A ladder of bounds on the lowest ¹A₁, ³A₁ and ³B₂ levels of LiH₄⁵⁺ (regular pentagon, R = 1.5 bohr)

Two electrons move in the continuum around fixed nuclei: Li, H(1), H(2), H(3) and H(4) go round a regular pentagon of side R, where R = 1.5. In atomic units Ĥ = h₁ + h₂ + 1/r₁₂, with h = −∇²/2 − 3/r_Li − 1/r_H(1) − 1/r_H(2) − 1/r_H(3) − 1/r_H(4). Energies omit the nuclear repulsion, 3·1/1.5 + 2·3/1.5 + 3·1/2.427 + 2·3/2.427 ≈ 9.708. The point group is C2v, with Li at (0, 0, 0.91), H(1) at (0, 1.21, 0.03) and H(2) at (0, 0.75, −1.40) and the others placed by symmetry. In each of the sectors ¹A₁ (totally symmetric), ³A₁ and ³B₂ (transforming like y), the levels are E₀ ≤ E₁ ≤ …, with each multiplet counted once. Enclose E₀.

Bounds are rounded outwards (lower ones and ρ down, upper ones up). Percentage gaps come from the printed numbers.

The simplest bound unites the centres. With the hydrogen-like g_A = −∇²/2 − 7/r_A, h = (3/7)g_Li + (1/7)g_H(1) + (1/7)g_H(2) + (1/7)g_H(3) + (1/7)g_H(4), so dropping the repulsion and filling each g's shells gives at least −49 for singlets (1s²) and −30.625 for triplets (1s 2s). The states of h below −1.13 are counted by the eigenvalues above 1 of its Birman–Schwinger kernel. Expanding that in 1925 Sturmians, with a bound on the rest, shows that eigenvalue number 29 is at most 0.985, so there are only 28: 12×a₁ + 7×b₂ + 6×b₁ + 3×a₂. Gaussian orbitals |i⟩ approximate those, and 2×b₂ + 2×b₁ + 4×a₁ + a₂ more allow for correlation. Bounds on their residuals prove h ≥ Σ eᵢ|i⟩⟨i| − 1.13(1 − P), where P projects on all 37. These are the main ones used below, with their radius about the centre of charge, their mean inverse distance from each kind of centre (which shows where they sit) and their e:

orbital | √⟨r²⟩ | ⟨1/r_Li⟩ | ⟨1/r_H(1)⟩ | ⟨1/r_H(2)⟩ | e
1a₁ | 1.04 | 2.97 | 0.68 | 0.42 | −6.687
2a₁ | 1.33 | 0.78 | 0.79 | 0.79 | −3.998
1b₂ | 1.47 | 0.75 | 0.95 | 0.55 | −3.647
3a₁ | 1.8 | 0.66 | 0.68 | 0.85 | −2.964
4a₁ | 2.0 | 0.84 | 0.54 | 0.39 | −2.701
2b₂ | 1.9 | 0.61 | 0.58 | 0.76 | −2.633
5a₁ | 2.1 | 0.63 | 0.61 | 0.46 | −2.242
3b₂ | 2.7 | 0.47 | 0.52 | 0.40 | −1.893
4b₂ | 2.4 | 0.54 | 0.54 | 0.55 | −1.807

¹A₁ has 16·17/2 (a₁⊗a₁) + 9·10/2 (b₂⊗b₂) + 8·9/2 (b₁⊗b₁) + 4·5/2 (a₂⊗a₂) = 227 configurations. ³A₁ has 16·15/2 (a₁⊗a₁) + 9·8/2 (b₂⊗b₂) + 8·7/2 (b₁⊗b₁) + 4·3/2 (a₂⊗a₂) = 190 configurations. ³B₂ has 16·9 (a₁⊗b₂) + 8·4 (b₁⊗a₂) = 176 configurations. Without repulsion a configuration has its bare energy, the sum of its e. A state with an electron outside P is only known to lie above −6.687 − 1.13 = −7.817, a ceiling on every bound from these orbitals. Bazley's projection restores part of the repulsion: by Cauchy–Schwarz, 1/r₁₂ is at least the operator that is (Q r₁₂ Q)⁻¹ on a set Q of configurations and 0 elsewhere, so that replacement lowers every level.

Alone in Q, a configuration is lifted by 1/⟨r₁₂⟩, which is less than its true ⟨1/r₁₂⟩, while the others stay at their bare energies. The lowest few are:

sector | configuration | bare | ⟨r₁₂⟩ | bare + 1/⟨r₁₂⟩ | ⟨1/r₁₂⟩
¹A₁ | (1a₁)² | −6.687 − 6.687 = −13.374 | 0.7386 | −12.02 | 1.86
¹A₁ | 1a₁ 2a₁ | −6.687 − 3.998 = −10.685 | 1.737 | −10.11 | 0.774
¹A₁ | 1a₁ 3a₁ | −6.687 − 2.964 = −9.651 | 2.152 | −9.19 | 0.641
¹A₁ | 1a₁ 4a₁ | −6.687 − 2.701 = −9.388 | 1.646 | −8.78 | 0.847
³A₁ | 1a₁ 2a₁ | −6.687 − 3.998 = −10.685 | 1.817 | −10.13 | 0.635
³A₁ | 1a₁ 3a₁ | −6.687 − 2.964 = −9.651 | 2.182 | −9.19 | 0.550
³A₁ | 1a₁ 4a₁ | −6.687 − 2.701 = −9.388 | 1.723 | −8.81 | 0.708
³A₁ | 1a₁ 5a₁ | −6.687 − 2.242 = −8.929 | 2.122 | −8.46 | 0.553
³B₂ | 1a₁ 1b₂ | −6.687 − 3.647 = −10.334 | 1.664 | −9.73 | 0.697
³B₂ | 1a₁ 2b₂ | −6.687 − 2.633 = −9.320 | 2.169 | −8.86 | 0.565
³B₂ | 1a₁ 3b₂ | −6.687 − 1.893 = −8.580 | 2.601 | −8.20 | 0.465
³B₂ | 1a₁ 4b₂ | −6.687 − 1.807 = −8.494 | 2.503 | −8.09 | 0.497

With Q made of all configurations of the lowest orbitals (44 s in all), each sector's first two levels are bounded as follows:

orbitals | size of Q in ¹A₁ | E₀ ≥ | E₁ ≥ | size of Q in ³A₁ | E₀ ≥ | E₁ ≥ | size of Q in ³B₂ | E₀ ≥ | E₁ ≥
1 | 1 | −12.021 | −10.685 | 0 | −10.685 | −9.651 | 0 | −10.334 | −9.320
2 | 3 | −11.997 | −10.084 | 1 | −10.135 | −9.651 | 0 | −10.334 | −9.320
3 | 4 | −11.995 | −10.082 | 1 | −10.135 | −9.651 | 2 | −9.733 | −9.320
4 | 5 | −11.993 | −10.081 | 1 | −10.135 | −9.651 | 2 | −9.733 | −9.320
6 | 12 | −11.963 | −10.054 | 6 | −10.114 | −9.161 | 4 | −9.728 | −9.320
9 | 21 | −11.950 | −10.047 | 12 | −10.109 | −9.161 | 10 | −9.715 | −8.830
13 | 35 | −11.946 | −10.043 | 22 | −10.107 | −9.159 | 26 | −9.704 | −8.820
28 | 133 | −11.930 | −10.035 | 105 | −10.102 | −9.141 | 102 | −9.699 | −8.808
32 | 175 | −11.906 | −10.023 | 143 | −10.096 | −9.125 | 133 | −9.695 | −8.804
37 | 227 | −11.822 | −10.012 | 190 | −10.091 | −9.118 | 176 | −9.687 | −8.792

For a normalized ψ of K symmetrized correlated Gaussians, λ = ⟨Ĥ⟩ is an upper bound and r = (Ĥ − λ)ψ is the residual. If λ < ρ ≤ E₁, then (Ĥ − E₀)(Ĥ − ρ) ≥ 0, which gives Temple's E₀ ≥ λ − ‖r‖²/(ρ − λ). Even with half its kinetic energy, h is certified to stay above −12.9. So with T the electrons' kinetic energy and any s > 0, Ĥ + c ≥ (T + s)/2 for c = 25.8 + s/2. Dividing the product by Ĥ + c discounts the residual's short wavelengths, and gives the weighted bound E₀ ≥ λ − μ(ρ + c)/(ρ − λ) for a certified μ ≥ 2⟨r|(T + s)⁻¹|r⟩. Both norms are rounded up far enough to cover the rounding of λ.

¹A₁ has ρ = −10.012, s = 5 and c = 28.3:

K | λ | ‖r‖² | μ | Temple's bound | weighted bound | seconds
4 | −11.609 | 23.0 | 0.121 | −26.1 | −12.995 | 0.3
8 | −11.654 | 13.3 | 0.0312 | −19.76 | −12.002 | 0.7
16 | −11.6666 | 7.52 | 0.00644 | −16.22 | −11.7378 | 1.6
32 | −11.66899 | 2.99 | 0.000904 | −13.48 | −11.67897 | 3.3
64 | −11.66933 | 1.27 | 0.000101 | −12.436 | −11.67045 | 9.2
128 | −11.669374 | 0.461 | 9.82×10⁻⁶ | −11.948 | −11.669483 | 30
256 | −11.6693781 | 0.288 | 1.34×10⁻⁶ | −11.844 | −11.6693929 | 120

In the last row ρ − λ = 1.6573781, so the weighted bound subtracts 1.34×10⁻⁶·18.288/1.6573781 ≤ 0.0000148.

³A₁ has ρ = −9.118, s = 5 and c = 28.3:

K | λ | ‖r‖² | μ | Temple's bound | weighted bound | seconds
4 | −9.982 | 17.4 | 0.121 | −30.2 | −12.669 | 0.3
8 | −10.042 | 11.4 | 0.0534 | −22.4 | −11.151 | 0.5
16 | −10.066 | 6.36 | 0.0152 | −16.78 | −10.374 | 1.1
32 | −10.0732 | 3.65 | 0.00316 | −13.90 | −10.1367 | 2.6
64 | −10.07447 | 1.72 | 0.000430 | −11.88 | −10.08310 | 7.1
128 | −10.07463 | 0.635 | 5.38×10⁻⁵ | −10.739 | −10.07571 | 27
256 | −10.074652 | 0.293 | 6.40×10⁻⁶ | −10.381 | −10.074781 | 120

In the last row ρ − λ = 0.956652, so the weighted bound subtracts 6.40×10⁻⁶·19.182/0.956652 ≤ 0.000129.

³B₂ has ρ = −8.792, s = 5 and c = 28.3:

K | λ | ‖r‖² | μ | Temple's bound | weighted bound | seconds
4 | −9.569 | 16.7 | 0.121 | −31.1 | −12.607 | 0.2
8 | −9.630 | 11.3 | 0.0525 | −23.2 | −10.853 | 0.5
16 | −9.654 | 6.73 | 0.0150 | −17.47 | −9.994 | 1.3
32 | −9.6612 | 3.57 | 0.00304 | −13.77 | −9.7295 | 3.0
64 | −9.66237 | 1.45 | 0.000408 | −11.33 | −9.67152 | 9.4
128 | −9.66252 | 0.602 | 5.47×10⁻⁵ | −10.355 | −9.66375 | 34
256 | −9.662547 | 0.271 | 9.89×10⁻⁶ | −9.974 | −9.662769 | 130

In the last row ρ − λ = 0.870547, so the weighted bound subtracts 9.89×10⁻⁶·19.508/0.870547 ≤ 0.000222.

Here are the lower bounds together. In brackets is each one's gap to the best upper bound, relative to the ionization energy (the ion's ground energy, from a separate trial function, less this level's upper bound: −6.679 + 11.669 = 4.990 for ¹A₁, −6.679 + 10.074 = 3.395 for ³A₁, −6.679 + 9.662 = 2.983 for ³B₂).

method | ¹A₁ | ³A₁ | ³B₂
united centres | −49 (748%) | −30.625 (605%) | −30.625 (703%)
bare | −13.374 (34%) | −10.685 (18%) | −10.334 (23%)
Bazley, one configuration | −12.021 (7.0%) | −10.135 (1.8%) | −9.734 (2.4%)
Bazley, 37 orbitals | −11.822 (3.1%) | −10.091 (0.48%) | −9.687 (0.82%)
Temple | −11.844 (3.5%) | −10.381 (9.0%) | −9.974 (10%)
weighted | −11.6693929 (0.00030%) | −10.074781 (0.0038%) | −9.662769 (0.0074%)
E₀ ∈ | [−11.6693929, −11.6693781] | [−10.074781, −10.074652] | [−9.662769, −9.662547]

³A₁ − ¹A₁ is in [1.5945971, 1.5947409], and the first row whose bound on ³A₁ proves that order is "bare". ³B₂ − ¹A₁ is in [2.0066091, 2.0068459], and the first row whose bound on ³B₂ proves that order is "bare". Adding at least 9.708 for the centres puts ¹A₁ above −1.962, at least 5.260 above separated ground-state Li⁺ + H⁺ + H⁺ + H⁺ + H⁺ (at most −(3 − 5/16)² ≤ −7.222, by a screened 1s² trial function). Adding at least 9.708 for the centres puts ³A₁ above −0.367, at least 4.633 above separated ground-state Li²⁺ + H + H⁺ + H⁺ + H⁺ (−9/2 − 1/2 = −5). The lowest triplet is ³A₁, as the same methods give ³B₂ ≥ −9.662769, ³B₁ ≥ −9.066 and ³A₂ ≥ −8.314. The last trial functions have these means, which are not bounds (Σ runs over the electrons, and equivalent centres are averaged):

state | kinetic energy | r₁₂ | 1/r₁₂ | Σ1/r_Li | Σ1/r_H(1) | Σ1/r_H(2)
¹A₁ | 7.101 | 0.891 | 1.526 | 5.269 | 1.387 | 0.857
³A₁ | 5.679 | 2.00 | 0.568 | 3.637 | 1.416 | 1.290
³B₂ | 5.779 | 1.84 | 0.625 | 3.608 | 1.607 | 1.014